An electron in a nanocrystal of cubic symmetry with 30 facets

In nm, the crystal is cut out by x ≤ 2 and 2x + y + z ≤ 6, with their images under every permutation and sign change of x, y and z. Bound the lowest eigenvalue λ of the continuum −∇² with hard walls, and the confinement energy 38.1λ/m meV for an effective mass of m = 0.2 electron masses.

Bounds are rounded outwards (lower ones down, upper ones up). Gaps, percentages and energies in meV come from the printed bounds.

facet | copies | corners | area | distance from (0, 0, 0) | copies×area/distance
x = 2 | 6 | (2, 0, −2), (2, 2, 0), (2, 0, 2), (2, −2, 0) | 8 | 2 | 24
2x + y + z = 6 | 24 | (2, 2, 0), (3/2, 3/2, 3/2), (2, 0, 2) | √6/2 | √6 | 12

The volume is 32 + 24 = 56, and a ball of that volume has a lower level (Faber–Krahn), so λ ≥ 1.752. A trial state that is constant on scaled copies of the surface gives λ ≤ π²Σ(area/distance)/(3×volume) ≈ π²×36.000/(3×56.000), at most 2.115.

The section at height z or −z has the area S = 16 − 4z²/3 for 0 ≤ z ≤ 3/2 and −8 + 32z − 12z² for 3/2 ≤ z ≤ 2. By Faber–Krahn in the plane it costs at least V = (2.4048255…)²π/S, so the lowest level of −f″ + Vf is a lower bound. With each slab's least V, integrate −f″ + Vf = 1.79f downwards from f(2) = 0:

down to z | largest S | V ≥ | −f′/f
1.9 | 9.480 | 1.91 | 10.0
1.8 | 10.72 | 1.69 | 5.00
1.7 | 11.72 | 1.55 | 3.31
1.6 | 12.48 | 1.45 | 2.46
1.5 | 13.00 | 1.39 | 1.94
1.4 | 13.39 | 1.35 | 1.59
1.3 | 13.75 | 1.32 | 1.33
1.2 | 14.08 | 1.29 | 1.13
1.1 | 14.39 | 1.26 | 0.968
1 | 14.67 | 1.23 | 0.831
0.9 | 14.92 | 1.21 | 0.713
0.8 | 15.15 | 1.19 | 0.610
0.7 | 15.35 | 1.18 | 0.517
0.6 | 15.52 | 1.17 | 0.432
0.5 | 15.67 | 1.15 | 0.353
0.4 | 15.79 | 1.15 | 0.279
0.3 | 15.88 | 1.14 | 0.208
0.2 | 15.95 | 1.13 | 0.139
0.1 | 15.99 | 1.13 | 0.072
0 | 16.00 | 1.13 | 0.0057

With no node and f still growing at the middle, λ ≥ 1.79. Among states even under x → −x, y → −y and z → −z, Liu's Crouzeix–Raviart bound (6624 faces) puts the first two levels above 1.79 and 5.76. Given the second, Lehmann–Goerisch turns each Ritz upper bound into a lower one, here with polynomials on 39 tetrahedra:

degree | functions | lower | upper | gap/upper | time
2 | 55 | 1.880 | 1.899 | 1.0% | 10 ms
3 | 180 | 1.8855 | 1.8871 | 0.085% | 20 ms
4 | 422 | 1.88598 | 1.88639 | 0.022% | 40 ms
6 | 1413 | 1.886134 | 1.886201 | 0.0036% | 0.2 s

With 1.886134 ≤ λ ≤ 1.886201, the energy is 359.308 to 359.322 meV, of which Faber–Krahn proves 93% and the slices 95%. The lowest level that is odd under x → −x lies in [3.8002, 3.8018], by the same method, so it is 364.61 to 364.94 meV higher.